# Bounds from the two-particle reduced Hamiltonian: 7 electrons in 5 orbitals of HS···H···SCH₃ with H1 2.62 Å from S2 and 1.34 Å from S4

The reacting complex HS···H···SCH₃, with H1 2.62 Å from S2 and 1.34 Å from S4, in a straight line. Its heavy atoms lie in the xy plane. We keep 7 electrons in 5 localized ROHF/cc-pVDZ orbitals of the doublet, and freeze the other 36. Filled in the mean field: 1 = s(S2), 2 = σ(H1–S4), 3 = pz(S2). Half filled: 4 = p(S2). Empty: 5 = σ*(H1–S4).

H = Σ h_pq E_pq + ½ Σ (pq|rs) (E_pq E_rs − δ_qr E_ps), where E_pq = a†_p↑ a_q↑ + a†_p↓ a_q↓. It is defined by these rounded integrals, in units of 10 millihartree, with h_pq = h_qp and (pq|rs) = (qp|rs) = (rs|pq). Any others are zero.
h11 = −294, h22 = −222, h33 = −244, h44 = −249, h55 = −145, h12 = −2, h14 = −6, h15 = 4, h24 = −5, h25 = −19, h45 = 7
(11|11) = 56, (11|22) = 18, (11|33) = 46, (11|44) = 47, (11|55) = 18, (22|22) = 63, (22|33) = 17, (22|44) = 19, (22|55) = 54, (33|33) = 47, (33|44) = 42, (33|55) = 17, (44|44) = 47, (44|55) = 19, (55|55) = 52
(13|13) = 9, (14|14) = 9, (25|25) = 13, (34|34) = 3, (45|45) = 1
(11|15) = −2, (11|24) = 2, (11|25) = 3, (11|45) = −3, (22|12) = −1, (22|14) = 3, (22|24) = −3, (22|25) = 5, (22|45) = 2, (33|15) = −1, (33|24) = 2, (33|25) = 3, (33|45) = −3, (44|15) = −1, (44|24) = 2, (44|25) = 3, (44|45) = −3, (55|14) = 3, (55|24) = −2, (55|25) = 5, (55|45) = 2
(14|15) = −1, (14|25) = 1, (24|25) = 1, (25|45) = −1

Proved bounds are rounded outwards, and the gaps between them come from the printed numbers. Means, estimates and other approximate numbers below are rounded one at a time, so a list of them can miss its exact total in the last digit, and one that shows as zero may just be small. The bounds and gains that are used to compare choices come from unrounded coefficients, so a proof with rounded ones can differ from them. Choices that are combined are tuned again together, so their gains do not simply add.

The aim is to bound the lowest energy E of 7 electrons from below, with a proof that diagonalizes only a two-particle matrix.

## A trial state

H is small enough to diagonalize numerically, so we use the ground state and its energy to choose a short trial state, allowing up to nine configurations and 36 determinants in all. For an upper bound, mix these configurations, where |222↑0⟩ means a†_1↑ a†_1↓ a†_2↑ a†_2↓ a†_3↑ a†_3↓ a†_4↑ acting on the vacuum, and so on:
φ1 = |222↑0⟩
φ2 = |202↑2⟩
The determinant |222↑0⟩ has the energy −2·294 − 2·222 − 2·244 − 249 + 56 + 63 + 47 + 4·18 + 4·46 + 2·47 + 4·17 + 2·19 + 2·42 − 2·9 − 9 − 3 = −1093. By the Slater–Condon rules, the lower triangle of ⟨φi|H + 1093|φj⟩ is
φ1: 0
φ2: 13, 142
Take ψ = 10 φ1 − φ2. Then ⟨ψ|H + 1093|ψ⟩ = −118 and ⟨ψ|ψ⟩ = 101, so E ≤ −1093 − 118/101 ≤ −1094.16.

## Putting every pair in the lowest pair state

Each of N particles belongs to N − 1 pairs, so H is the sum over all pairs of M/(N − 1), where M = h(1) + h(2) + (N − 1) v(1, 2) is Coleman's reduced Hamiltonian for two particles, and v is the repulsion. If M's lowest eigenvalue is m, then M − m is a sum of projectors on pair states, each of which contributes the square of an operator that removes a pair. There are N(N − 1)/2 pairs, so E ≥ N m/2.

Write s12 for the singlet pair state of orbitals 1 and 2, t12 for their triplets, and so on. The diagonal of M is 2 h_pp + (N − 1)(pp|pp) for s_pp, and h_pp + h_qq + (N − 1)((pp|qq) ± (pq|pq)) for s_pq and t_pq. All eigenvalues below include the off-diagonal elements too, and were bounded in exact arithmetic.

With N = 7 electrons, the diagonal is
s11 −252, s12 −408, s13 −208, s14 −207, s15 −331, s22 −66, s23 −364, s24 −357, s25 35, s33 −206, s34 −223, s35 −287, s44 −216, s45 −274, s55 22
t12 −408, t13 −316, t14 −315, t15 −331, t23 −364, t24 −357, t25 −121, t34 −259, t35 −287, t45 −286
Its lowest singlet and triplet eigenvalues are at least −411.39 and −411.47, so E ≥ −3.5·411.47 = −1440.145.

The same can be done with the 3 holes. The completely filled state has the energy −925. Holes repel each other as electrons do, and their one-particle matrix is minus the Fock matrix of that state, h′_pq = −h_pq − Σ_r (2 (pq|rr) − (pr|rq)):
h′11 = −2, h′22 = −44, h′33 = −35, h′44 = −39, h′55 = −109, h′12 = 3, h′14 = −6, h′15 = 2, h′24 = 1, h′25 = −9, h′45 = 2

With N = 3 holes, the diagonal is
s11 108, s12 −10, s13 73, s14 71, s15 −75, s22 38, s23 −45, s24 −45, s25 −19, s33 24, s34 16, s35 −110, s44 16, s45 −108, s55 −114
t12 −10, t13 37, t14 35, t15 −75, t23 −45, t24 −45, t25 −71, t34 4, t35 −110, t45 −112
Its lowest singlet and triplet eigenvalues are at least −123.03 and −112.21, so E ≥ −925 − 1.5·123.03 = −1109.545.

Holes do better, so go on with holes. The bound is still about 15.4 below the upper bound.

## Limits on how the pairs can be distributed

From now on let s12 and t12 also stand for the mean numbers of hole pairs in those states, and n1 for the mean number of holes in orbital 1. Counting pairs gives 2 n1 = 2 s11 + Σ_q (s1q + t1q), over q ≠ 1. The bound lets all 3 pairs sit in one state, which fermions can't do. None of these quantities can be negative:
- 1.5 − Σ s, summed over all singlet states, which is half the excess of the total spin squared over its least value.
- 1 − n_p + s_pp, 2 − n_p − n_q + 2 s_pq and 6 − 3 n_p − 3 n_q + 2 t_pq, from squaring the operators that add a pair of holes (the D condition).
- n_p − 2 s_pp, n_p + s_pq − t_pq and 3 n_p − 3 s_pq − t_pq, from squaring the operators that flip a spin in p, or move a particle from p to q without or with a spin matrix (the G condition).
Subtracting any positive multiples of them from H only lowers it, and changes only the diagonal of M and a constant. Subtracting x s_pq or x t_pq lowers that element by 2x, and subtracting x n_p lowers each element by x for each of its particles in p.

Optimizing all 71 quantities together shows that they could raise the bound to about −1101.02 (computed, not proved), and we look for a short proof that comes close to that. We add a few quantities at a time, and stop when the rest would close little of the gap to the upper bound.

## Round 1

The bound so far would be reached by about these numbers of pairs, after sharing out any under 0.1 among the rest:
s45 = 0.72, s55 = 2.28
They imply n ≈ (0.00, 0.00, 0.00, 0.36, 2.64), against (0.00, 0.02, 0.00, 1.00, 1.98) in ψ. That puts more than two holes in orbital 5. By itself a quantity can help only if it is negative for these numbers, and it can be used most heavily if it is nearly zero in ψ. Each table has a selection of the quantities not yet subtracted. Of those that are clearly negative, it has up to seven that are most negative compared with their effect on M, and any with Σ s. Of those that are clearly positive, it has the one that is smallest in ψ. The last column is what each quantity would add alone, with the best multiples (computed, not proved).

| quantity | for these numbers | in ψ | gain |
| --- | --- | --- | --- |
| 1.5 − Σ s | −1.50 | 0.00 | 8.1 |
| 1 − n4 + s44 | 0.64 | 0.00 | 0.0 |
| n5 − 2 s55 | −1.92 | 0.00 | 5.1 |
| 2 − n1 − n5 + 2 s15 | −0.64 | 0.02 | 3.9 |
| 6 − 3 n1 − 3 n5 + 2 t15 | −1.92 | 0.06 | 4.8 |
| 2 − n2 − n5 + 2 s25 | −0.64 | 0.00 | 4.9 |
| 6 − 3 n2 − 3 n5 + 2 t25 | −1.92 | 0.00 | 5.2 |
| 6 − 3 n4 − 3 n5 + 2 t45 | −3.00 | 0.03 | 7.9 |

Optimizing these together, and leaving out those that add little, leads us to subtract
5.4(1.5 − Σ s)

This leaves the constant 8.1 to pay, and the diagonal of M becomes
s11 118.8, s12 0.8, s13 83.8, s14 81.8, s15 −64.2, s22 48.8, s23 −34.2, s24 −34.2, s25 −8.2, s33 34.8, s34 26.8, s35 −99.2, s44 26.8, s45 −97.2, s55 −103.2
t12 −10, t13 37, t14 35, t15 −75, t23 −45, t24 −45, t25 −71, t34 4, t35 −110, t45 −112
Its lowest singlet and triplet eigenvalues are at least −112.23 and −112.21, so E ≥ −925 − 1.5·112.23 − 8.1 = −1101.445.

## Where the slack is

As we saw, all the quantities together give about −1101.02. They only change the diagonal of M. The full D, Q and G conditions, whose squares also mix different orbitals, would give about −1094.37 with the same limit on the spin (both computed, not proved).

The lower bound is at most 7.29 below the upper bound. Evaluating each nonnegative part in ψ shows where that slack lies.

| part | slack |
| --- | --- |
| 5.4(1.5 − Σ s) | 0.00 |
| the pairs above the lowest eigenvalue of M | 7.28 |
| rounding of the total and of the rows above | 0.01 |

## Result

So, rounding outwards, −1101.45 ≤ E ≤ −1094.16 is proved for this Hamiltonian. The window is 7.29 wide (about 73 millihartree). Diagonalizing in floating point gives E ≈ −1094.37, which isn't part of the proof.